Classical Heisenberg spins on the rectangular lattice, with J₁, J₂, J₄, J₆ and J₇

The infinite rectangular lattice consists of the integer points (x, y), with metric R² = x² + 2y². Each site has a classical unit vector S in three dimensions, and H = Σ J Sᵢ·Sⱼ, counting each pair once, with couplings labelled by symmetry class.

class | R² | example | pairs per site
1 | 1 | (0,0) to (1,0) | 1
2 | 2 | (0,0) to (0,1) | 1
4 | 4 | (0,0) to (2,0) | 1
6 | 8 | (0,0) to (0,2) | 1
7 | 9 | (0,0) to (1,2) | 2

Bound the ground-state energy per site, E₀, for (J₁, J₂, J₄, J₆, J₇) = (−10, 3, 1, 1, −1), (−8, −4, 1, −1, −1), (20, −7, −4, 1, −1) and (−3, −1, 2, −3, 1).

Decimal bounds are rounded outwards (lower ones down, upper ones up). Gaps come from the printed bounds.

The Luttinger–Tisza method relaxes |S| = 1 on every site to ⟨|S|²⟩ = 1 on average. The energy is then a quadratic form in Fourier modes, so E₀ ≥ min λ(k), where λ is Λ = ½ Σ J e^(ik·r), summed over the separations r. Here k·r = ux + vy.
Λ = J₁ cos u + J₂ cos v + J₄ cos 2u + J₆ cos 2v + 2J₇ cos u cos 2v

Symmetric points of the zone give:
k₁ = (0°, 0°): J₁ + J₂ + J₄ + J₆ + 2J₇
k₂ = (180°, 0°): J₂ + J₄ + J₆ − J₁ − 2J₇
k₃ = (0°, 180°): J₁ − J₂ + J₄ + J₆ + 2J₇
k₄ = (180°, 180°): J₄ + J₆ − J₁ − J₂ − 2J₇

For (−10, 3, 1, 1, −1), in terms of each class's mean C = ⟨Sᵢ·Sⱼ⟩, the energy per site is E = −10C₁ + 3C₂ + C₄ + C₆ − 2C₇ ≥ −17. A squared sum of the spins a, b, c, … of a cluster is never negative, and averaging it over the cluster's symmetry images constrains these means. Brackets give the classes of its pairs. Elaborate squares can do better than simple ones, but are listed only where they match the best bound from λ.
On the straight row a (0,0), b (1,0), c (2,0) [ab, bc in class 1; ac in 4], ⟨|2b − a − c|²⟩ = 6 − 8C₁ + 2C₄, so L₁ = 3 − 4C₁ + C₄ ≥ 0.
On the right triangle a (0,0), b (1,0), c (0,2) [ab in 1; ac in 6; bc in 7], ⟨|a − 2b + c|²⟩ = 6 − 4C₁ + 2C₆ − 4C₇, so L₂ = 3 − 2C₁ + C₆ − 2C₇ ≥ 0. So E + 13 = L₁ + L₂ + 4(1 − C₁) + 3(1 + C₂) ≥ 0.
In floating point, λ = −7, 17, −13, 11 at the symmetric points. The least found is −13, at k₃.
Collinear spins at azimuth k·r on the site at r, with k = (0°, 180°), all at polar angle 90° (as whenever none is given), have C = (1, −1, 1, 1, 1) and E = −13. So E₀ = −13. Relative to the size of the upper bound, the gaps were 31% (bonds) and 0 (squares). The lower bound used only ⟨|S|²⟩ = 1, so it holds for every mode. The uniform mode has eigenvalue −7, so at magnetization M, E ≥ −13 + 6M², and a field h ≥ 12, which adds −hM, saturates the spins.

For (−8, −4, 1, −1, −1), E = −8C₁ − 4C₂ + C₄ − C₆ − 2C₇ ≥ −16. Better, E + 14 = L₁ + 4(1 − C₁) + 4(1 − C₂) + (1 − C₆) + 2(1 − C₇) ≥ 0.
Here λ = −14, 6, −6, 14 at the symmetric points. The least found is −14, at k₁.
Collinear spins with k = (0°, 0°) have C = (1, 1, 1, 1, 1) and E = −14. So E₀ = −14. The gaps were 14% (bonds) and 0 (squares).

For (20, −7, −4, 1, −1), E = 20C₁ − 7C₂ − 4C₄ + C₆ − 2C₇ ≥ −34.
On (0,0), (0,1), (0,2) [ab, bc in 2; ac in 6], ⟨|2b − a − c|²⟩ = 6 − 8C₂ + 2C₆, so L₃ = 3 − 4C₂ + C₆ ≥ 0.
On the sites of L₃, L₄ = ⟨|a − b + c|²⟩ = 3 − 4C₂ + 2C₆ ≥ 0.
On the rectangle a (0,0), b (1,0), c (0,2), d (1,2) [ab, cd in 1; ac, bd in 6; ad, bc in 7], ⟨|c + d − a − b|²⟩ = 4 + 4C₁ − 4C₆ − 4C₇, so L₅ = 1 + C₁ − C₆ − C₇ ≥ 0. So E + 117/4 = (1/2)L₃ + (5/4)L₄ + 2L₅ + 18(1 + C₁) + 4(1 − C₄) ≥ 0.
Here λ = 8, −28, 22, −14 at the symmetric points. A numerical search suggests the line k = (180°, q). Along it, with t = cos q, λ = 6t² − 7t − 27, which is least at t = 7/12, where it is −697/24. The least found is −29.0417, at k = (180°, 54.3°). A grid of N steps along each reciprocal period misses at most B(2π/N)²/8, where B sums bounds on Λ's second derivatives in those phases. With B = 57, the grids N = 8, 64, 8192 (refined only where needed, in interval arithmetic) have the least λ = −28.9497, −29.0370, −29.04167, and so prove E₀ ≥ −33.4, −29.106, −29.0417.
Coplanar spins with k = (180°, 54.3°) have C = (−1, 0.58354, 1, −0.31896, 0.31896) and E ≤ −29.0416. So −29.0417 ≤ E₀ ≤ −29.0416. The gaps were 17% (bonds), 0.72% (squares) and 0.00034% (Luttinger–Tisza, all from the grid and rounding).

For (−3, −1, 2, −3, 1), E = −3C₁ − C₂ + 2C₄ − 3C₆ + 2C₇ ≥ −11.
On the sites of L₁, L₆ = ⟨|a − b + c|²⟩ = 3 − 4C₁ + 2C₄ ≥ 0.
On a (−1,0), b (0,0), c (1,0), d (0,2) [ab, bc in 1; ac in 4; bd in 6; ad, cd in 7], ⟨|a − b + c + d|²⟩ = 4 − 4C₁ + 2C₄ − 2C₆ + 4C₇, so L₇ = 2 − 2C₁ + C₄ − C₆ + 2C₇ ≥ 0. So E + 25/4 = (1/4)L₆ + L₇ + (1 − C₂) + (1/2)(1 + C₄) + 2(1 − C₆) ≥ 0.
Here λ = −3, −1, −1, 1 at the symmetric points. A numerical search suggests the line k = (q, 0). Along it, with t = cos q, λ = 4t² − t − 6, which is least at t = 1/8, where it is −97/16. The least found is −6.0625, at k = (82.8°, 0°). With B = 34, the grids N = 8, 64, 8192 have the least λ = −6, −6.0596, −6.0625, and so prove E₀ ≥ −8.7, −6.101, −6.0626.
Coplanar spins with k = (82.8°, 0°) have C = (0.12533, 1, −0.96858, 1, 0.12533) and E ≤ −6.0624. So −6.0626 ≤ E₀ ≤ −6.0624. The gaps were 81% (bonds), 3.1% (squares) and 0.0033% (Luttinger–Tisza, all from the grid and rounding).